Exactly solvable pieces for the spin-1/2 Heisenberg model on a 2/5-depleted face-centred cubic lattice, J = (3/4, 1, 1/3, 1/3)

Spins 1/2 sit on an infinite face-centred cubic lattice with 2/5 of its sites removed. Its 3D cell has three sites (A1, A2, B), and A2(0,0,−1) is A2 shifted by (0,0,−1) cells. Each cell's nine bonds form four symmetry classes:
class 1, J₁ = 3/4: A1–A2(0,0,−1) (making dimers)
class 2, J₂ = 1: A1–B(0,1,0), A1–B(1,1,0), A2–B, A2–B(−1,0,0) (making one-dimensional strands)
class 3, J₃ = 1/3: A1–A2, A1–A2(1,0,0) (making chains)
class 4, J₄ = 1/3: A1–B, A2–B(0,1,0) (making three-site paths)
H = Σ J Sᵢ·Sⱼ counts each bond once, with ħ = 1. Bound the ground-state energy per site, e.

Decimal bounds are rounded outwards (lower ones down, upper ones up). Gaps and percentages come from the printed numbers.

Let cₖ be the mean of ⟨S·S⟩ over class k. The classes have 1/3, 4/3, 2/3 and 2/3 bonds per site, so e = (1/4)c₁ + (4/3)c₂ + (2/9)c₃ + (2/9)c₄. An operator inequality on a small piece, averaged over its symmetry copies, constrains c₁, c₂, c₃ and c₄ in any state. Minimizing e under such constraints gives a lower bound. A piece's sites are numbered as listed, and a sum of spins shares its letter with its quantum number.

Single bonds allow −3/4 ≤ c₁, c₂, c₃, c₄ ≤ 1/4, so e ≥ −73/48, with the optimum c = (−3/4, −3/4, −3/4, −3/4).

Stars.
(a) On the four-arm star {B, A2, A1(0,−1,0), A2(1,0,0), A1(−1,−1,0)}, K = S₂+S₃+S₄+S₅ and T = S₁+K give S₁·K = (1/2)T(T+1) − (1/2)K(K+1) − 3/8, with minimum −3/2 at (K, T) = (2, 3/2) (next −1 at (1, 1/2), then 0 at (0, 1/2)). Its four bonds of class 2 give 4c₂ ≥ −3/2, which the last optimum's −3 violates.
(b) The four-arm star {A1, B, A2(0,0,−1), B(0,1,0), B(1,1,0)} has the levels of (a). Its bonds 1–3 (class 1), 1–4, 1–5 (class 2) and 1–2 (class 4) give c₁ + 2c₂ + c₄ ≥ −3/2, which the last optimum's −3 violates.
(c) On the five-arm star {A1, A2, A2(1,0,0), A2(0,0,−1), B(0,1,0), B(1,1,0)}, K = S₂+…+S₆ and T = S₁+K give S₁·K = (1/2)T(T+1) − (1/2)K(K+1) − 3/8, with minimum −7/4 at (K, T) = (5/2, 2) (next −5/4 at (3/2, 1), then −3/4 at (1/2, 0)). Its bonds 1–4 (class 1), 1–5, 1–6 (class 2) and 1–2, 1–3 (class 3) give c₁ + 2c₂ + 2c₃ ≥ −7/4, which the last optimum's −15/4 violates.
(d) On the six-arm star {B, A1, A2, A1(0,−1,0), A2(1,0,0), A2(0,−1,0), A1(−1,−1,0)}, K = S₂+…+S₇ and T = S₁+K give S₁·K = (1/2)T(T+1) − (1/2)K(K+1) − 3/8, with minimum −2 at (K, T) = (3, 5/2) (next −3/2 at (2, 3/2), then −1 at (1, 1/2)). Its bonds 1–3, 1–4, 1–5, 1–7 (class 2) and 1–2, 1–6 (class 4) give 4c₂ + 2c₄ ≥ −2, which the last optimum's −9/2 violates.
By (a), (b), (c) and (d), e = (1/6)(4c₂) + (5/36)(c₁ + 2c₂ + c₄) + (1/9)(c₁ + 2c₂ + 2c₃) + (1/24)(4c₂ + 2c₄) ≥ −1/4 − 5/24 − 7/36 − 1/12 = −53/72, now at c = (−1/2, −3/8, −1/4, −1/4).

Simplices.
(e) On the triangle {A1, A2, B}, T = S₁+S₂+S₃ gives S₁·S₂ + S₁·S₃ + S₂·S₃ = (1/2)T(T+1) − 9/8, with minimum −3/4 at T = 1/2 (next 3/4 at 3/2). Its bonds 2–3 (class 2), 1–2 (class 3) and 1–3 (class 4) give c₂ + c₃ + c₄ ≥ −3/4, which the last optimum's −7/8 violates.
The new optimum also rests on a piece of an earlier kind.
(f) On the three-arm star {A1, A2(0,0,−1), B(0,1,0), B(1,1,0)}, K = S₂+S₃+S₄ and T = S₁+K give S₁·K = (1/2)T(T+1) − (1/2)K(K+1) − 3/8, with minimum −5/4 at (K, T) = (3/2, 1) (next −3/4 at (1/2, 0), then 1/4 at (1/2, 1)). Its bonds 1–2 (class 1) and 1–3, 1–4 (class 2) give c₁ + 2c₂ ≥ −5/4, which the last optimum's −5/4 just meets.
By (f), (a) and (e), e = (1/4)(c₁ + 2c₂) + (11/72)(4c₂) + (2/9)(c₂ + c₃ + c₄) ≥ −5/16 − 11/48 − 1/6 = −17/24, now at c = (−1/2, −3/8, −1/4, −1/8).

Complete multipartite pieces gain nothing, as c = (−1/2, −3/8, −1/4, −1/8) still satisfies all 3 inequalities kept for these pieces, which aren't listed here.

Pieces with weighted inner bonds.
(g) On the 5-site piece {A1, A2(0,0,−1), B(1,1,0), A2, B(0,1,0)}, K = S₄+S₅, L = S₂+S₃+K and T = S₁+L give 2S₁·L + S₄·S₅ = T(T+1) − L(L+1) + (1/2)K(K+1) − 3/2, with minimum −11/4 at (K, L, T) = (0, 1, 1/2) and (1, 2, 3/2) (next −7/4 at (1, 1, 1/2)). Its bonds 1–2 (class 1), 1–3, 1–5 (class 2), 1–4 (class 3) and 4–5 (class 4), counted with their weights, give 2c₁ + 4c₂ + 2c₃ + c₄ ≥ −11/4, which the last optimum's −25/8 violates.
(h) On the 7-site piece {B, A1, A2, A2(1,0,0), A2(0,−1,0), A1(0,−1,0), A1(−1,−1,0)}, K = S₃+S₄, L = S₂+K, M = S₆+S₇, N = S₅+M, P = L+N and T = S₁+P give 3S₁·P + S₅·M + S₂·K = (3/2)T(T+1) − (3/2)P(P+1) + (1/2)N(N+1) − (1/2)M(M+1) + (1/2)L(L+1) − (1/2)K(K+1) − 15/8, with minimum −5 at (K, L, M, N, P, T) = (1, 1/2, 1, 1/2, 1, 1/2), (1, 1/2, 1, 3/2, 2, 3/2) and (1, 3/2, 1, 3/2, 3, 5/2) (next −4 at (0, 1/2, 1, 1/2, 1, 1/2) and (0, 1/2, 1, 3/2, 2, 3/2)), up to swapping like groups of sites. Its bonds 1–3, 1–4, 1–6, 1–7 (class 2), 2–3, 2–4, 5–6, 5–7 (class 3) and 1–2, 1–5 (class 4), counted with their weights, give 12c₂ + 4c₃ + 6c₄ ≥ −5, which the last optimum's −25/4 violates.
By (f), (a), (g) and (h), e = (5/36)(c₁ + 2c₂) + (1/8)(4c₂) + (1/18)(2c₁ + 4c₂ + 2c₃ + c₄) + (1/36)(12c₂ + 4c₃ + 6c₄) ≥ −25/144 − 3/16 − 11/72 − 5/36 = −47/72, now at c = (−1/2, −3/8, −1/8, 0).

Trial states give upper bounds.
Point the spins in a plane, with A1 at 0°, A2 at 95°, B at 265°, and turn them by 0°, 285° and 275° per cell along the three axes. Then c₁ = (1/4)cos 180°, c₂ = (1/4)cos 170°, c₃ = (1/4)cos 95° and c₄ = (1/4)cos 95°, so e ≤ −0.4004.
Put B down and A1 and A2 up, reversing with each step along the third axis. Then 1 of 1, 4 of 4, 0 of 2 and 2 of 2 bonds are antiparallel, so c = (−1/4, −1/4, 1/4, −1/4) and e ≤ −19/48 < −0.3958.
On each antiparallel bond of class 1 or 2, with i up and j down, now apply exp(−2iθ SˣᵢSʸⱼ), and write s = sin θ, u = cos θ. These gates commute, and a partner of spin S shortens a site's mean spin by u^(2S). Summing 2S over a site's partners gives m = 3 (A1, A2) and 4 (B). With g = uᵐ⁻¹, a gated bond's ⟨S·S⟩ is multiplied by gᵢgⱼ + s(gᵢ + gⱼ), and any other's by u^(2S) for each partner that its ends don't share:
  c₁ = −(1/4)u⁴ − (1/2)su²
  c₂ = −(1/4)u⁵ − (1/4)su² − (1/4)su³
  c₃ = (1/4)u⁶
  c₄ = −(1/4)u⁷
At s = 0.31, c ≈ (−0.34436, −0.33085, 0.18463, −0.17553) and e ≤ −0.5252.
Or isolate the square {A1, A2(1,1,0), B(0,1,0), B(1,1,0)} and the bond {A2, A1(0,0,1)}, repeated by (1,1,−1), (1,0,1) and (0,1,0). Rotation-averaged ground states make all other bonds vanish. On {A1, A2(1,1,0), B(0,1,0), B(1,1,0)}, K = S₁+S₂, L = S₃+S₄ and T = K+L give K·L = (1/2)T(T+1) − (1/2)L(L+1) − (1/2)K(K+1), with minimum −2 at (K, L, T) = (1, 1, 0). So e ≤ (−2 − 9/16)/6 = −41/96 < −0.4270.

Each row keeps the pieces above it, except in the last column. Gaps run from the exact fractions above to the −0.5252 of the gated state, relative to its magnitude.
pieces added | inequalities kept for these pieces (the strongest for each left side) | e ≥ | gap | e ≥ from these and single bonds
single bonds | 8 | −1.5209 | 190% | −1.5209
stars | 31 | −0.7362 | 40% | −0.7362
simplices | 1 | −0.7084 | 35% | −1.1875
complete multipartite pieces | 3 | −0.7084 | 35% | −1.0764
pieces with weighted inner bonds | 75 | −0.6528 | 24% | −0.7346
The last column also rests on:
  2c₂ + 2c₄ ≥ −2, from equal weights on the square {A1, A2, B, B(0,1,0)} (opposite corners first)
  2c₂ + 2c₃ ≥ −2, from equal weights on the square {A1, B, A2, A2(1,0,0)} (opposite corners first)
  4c₂ ≥ −2, from equal weights on the square {A1, A2(1,1,0), B(0,1,0), B(1,1,0)} (opposite corners first)
  c₂ − 2c₃ − 2c₄ ≥ −3/4, from weights 1 (2–3) and −2 (1–2, 1–3) on the triangle {A1, A2, B}
  2c₂ − 6c₃ − 3c₄ ≥ −7/4, from weights 1 (2–3, 2–4) and −3 (1–2, 1–3, 1–4) on the braced square {A1, B, A2, A2(1,0,0)}
  for simplices, e = (1/4)c₁ + (10/9)c₂ + (2/9)(c₂ + c₃ + c₄) ≥ −3/16 − 5/6 − 1/6 = −19/16
  for complete multipartite pieces, e = (1/4)c₁ + (1/9)(2c₂ + 2c₄) + (1/9)(2c₂ + 2c₃) + (2/9)(4c₂) ≥ −3/16 − 2/9 − 2/9 − 4/9 = −155/144
  for pieces with weighted inner bonds, e = (49/396)(c₂ − 2c₃ − 2c₄) + (1/396)(2c₂ − 6c₃ − 3c₄) + (1/8)(2c₁ + 4c₂ + 2c₃ + c₄) + (31/528)(12c₂ + 4c₃ + 6c₄) ≥ −49/528 − 7/1584 − 11/32 − 155/528 = −2327/3168
Of the inequalities kept in all rows together, 97 aren't printed above, as no bound in the table needs them.

So −0.6528 ≤ e ≤ −0.5252. The gated state leaves slack 0.2439 in (f), 0.1766 in (a), 0.9316 in (g) and 0.7151 in (h). Multiplied by 5/36, 1/8, 1/18 and 1/36, that is 26.5%, 17.3%, 40.6% and 15.6% of the gap of 0.1276. With e ≤ −0.5252, single bonds and the lettered inequalities force c₁ ≤ 0.122; −0.375 ≤ c₂ ≤ −0.170; c₃ ≥ −0.555; c₄ ≥ −0.475.

Varying J₃ alone also uses:
  2c₂ + 2c₃ ≥ −3/2, from equal weights on the four-arm star {A1, A2, A2(1,0,0), B(0,1,0), B(1,1,0)}
  2c₁ + 4c₂ + 4c₃ + 2c₄ ≥ −3, from weights 2 (1–2, 1–3, 1–4, 1–5, 1–6) and 1 (3–4, 5–6) on the 6-site piece {A1, A2(0,0,−1), A2, B(0,1,0), A2(1,0,0), B(1,1,0)}
The bound is then a broken line:
J₃ | optimal c | e ≥
0 to 2/9 | (−1/2, −3/8, 1/4, −1/4) | −49/72 + (1/6)J₃
2/9 to 2/3 | (−1/2, −3/8, −1/8, 0) | −5/8 − (1/12)J₃
2/3 to 3/4 | (−1/2, −3/8, −1/4, 1/4) | −41/72 − (1/6)J₃
3/4 to 2 | (−1/4, −3/8, −3/8, 1/4) | −73/144 − (1/4)J₃